Which solvable potential comes closest to a sum of two powers?

In the continuum in three dimensions, H = −∇² + V(r) (ħ = 1, mass ½), with V(r) = r³ + 15√r. With n radial nodes, bound the levels (n = 0, ℓ = 3), (n = 1, ℓ = 2), (n = 2, ℓ = 1) and (n = 0, ℓ = 4) by pointwise comparison with solvable potentials. Errors, in brackets, are relative to the kinetic energy.

Bounds are rounded outwards (lower ones down, upper ones up); bounds on U − W may have an extra margin. Errors and the gap come from the printed numbers.

Let U be V plus the centrifugal term. If U − W ≥ c everywhere, min–max puts each level above c plus W's level, and U − W ≤ c puts it below. Each c is proved in interval arithmetic, for rounded parameters. Only some of the forms tried are listed. On each side the last is the best, leaving aside any that barely improves on a simpler one. Errors are measured from the middle of the node count's interval.

For n = 0, ℓ = 3, U = r³ + 15√r + 12/r², and a validated node count gives 30.6059 < E < 30.6060, with a kinetic energy near 9.49.
- The pseudoharmonic form, W = s(s − 1)/r² + b²r², has the level b(4n + 2s + 1). With s = 3.83 and b = 2.02: W = 10.8389/r² + 4.0804r² and U − W ≥ 13.0772, tightest at r ≈ 0.99 and 1.6. Adding 2.02·8.66 ≈ 17.4932 gives E ≥ 30.570 (0.38%).
- The trigonometric Rosen–Morse form, W = s(s − 1)α²/sin²(αr) − bα cot(αr), has the level −b²/(2n + 2s)² + α²(n + s)² inside a wall at π/α. With α = 0.86, s = 4.76 and b = 15.9: W = 13.23706496/sin²(0.86r) − 13.674 cot(0.86r) and U − W ≤ 16.7286, tightest at r ≈ 1.0 and 1.8. Adding 4.0936² − (15.9/9.52)² ≈ 13.9681 gives E ≤ 30.697 (0.96%).
The gap is 1.3%. This is how far the two best curves lie from U:
r | 0.77 | 1.1 | 1.4 | 1.8 | 2.2
probability inside r | 2% | 18% | 49% | 86% | 98%
pseudoharmonic, below | 0.081 | 0.008 | 0.010 | 0.017 | 0.310
trigonometric Rosen–Morse, above | 0.346 | 0.008 | 0.051 | 0.0005 | 0.605

For n = 1, ℓ = 2, U = r³ + 15√r + 6/r², and a validated node count gives 34.520 < E < 34.521, with a kinetic energy near 11.7.
- Pseudoharmonic, with s = 2.83 and b = 2.06: W = 5.1789/r² + 4.2436r² and U − W ≥ 12.44, tightest at r ≈ 1.9. Adding 2.06·10.66 ≈ 21.9596 gives E ≥ 34.39 (1.1%).
- The Pöschl–Teller form, W = α²s(s − 1)/sinh²(αr) − α²b(b + 1) sech²(αr), has the level −α²(b − s − 2n)² if b > s + 2n. With α = 0.029, s = 2.84 and b = 2455: W = 0.0043947296/sinh²(0.029r) − 5070.79268 sech²(0.029r) and U − W ≥ 5083.177, tightest at r ≈ 0.71 and 1.9. Adding −(0.029·2450.16)² ≈ −5048.762 gives E ≥ 34.41 (0.94%).
- Trigonometric Rosen–Morse, with α = 0.9, s = 3.73 and b = 14.3: W = 8.248149/sin²(0.9r) − 12.87 cot(0.9r) and U − W ≤ 19.038, tightest at r ≈ 0.74 and 2.0. Adding 4.257² − (14.3/9.46)² ≈ 15.837 gives E ≤ 34.88 (3.1%).

For n = 2, ℓ = 1, U = r³ + 15√r + 2/r², and a validated node count gives 38.517 < E < 38.518, with a kinetic energy near 14.0.
- Oscillator, with s = 2 and b = 2.4: W = 2/r² + 5.76r² and U − W ≥ −0.06, tightest at r ≈ 0 and 3.4. Adding 2.4·13 ≈ 31.20 gives E ≥ 31.1 (53%).
- Pseudoharmonic, with s = 1.84 and b = 2.11: W = 1.5456/r² + 4.4521r² and U − W ≥ 11.433, tightest at r ≈ 0.52 and 2.2. Adding 2.11·12.68 ≈ 26.755 gives E ≥ 38.18 (2.4%).
- Trigonometric Rosen–Morse, with α = 0.94, s = 2.73 and b = 12.5: W = 4.17315444/sin²(0.94r) − 11.75 cot(0.94r) and U − W ≤ 21.55, tightest at r ≈ 0.51 and 2.2. Adding 4.4462² − (12.5/9.46)² ≈ 18.02 gives E ≤ 39.6 (7.7%).

For n = 0, ℓ = 4, U = r³ + 15√r + 20/r², and a validated node count gives 34.8244 < E < 34.8245, with a kinetic energy near 11.5.
- Pseudoharmonic, with s = 4.88 and b = 2.03: W = 18.9344/r² + 4.1209r² and U − W ≥ 12.9296, tightest at r ≈ 1.7. Adding 2.03·10.76 ≈ 21.8428 gives E ≥ 34.772 (0.46%).
- Trigonometric Rosen–Morse, with α = 0.78, s = 5.95 and b = 21: W = 17.918901/sin²(0.78r) − 16.38 cot(0.78r) and U − W ≤ 16.4746, tightest at r ≈ 1.2 and 1.9. Adding 4.641² − (21/11.9)² ≈ 18.4247 gives E ≤ 34.900 (0.66%).

By these comparisons, the step from (n = 0, ℓ = 3) up to (n = 1, ℓ = 2) is between 3.71 and 4.31, which proves their order.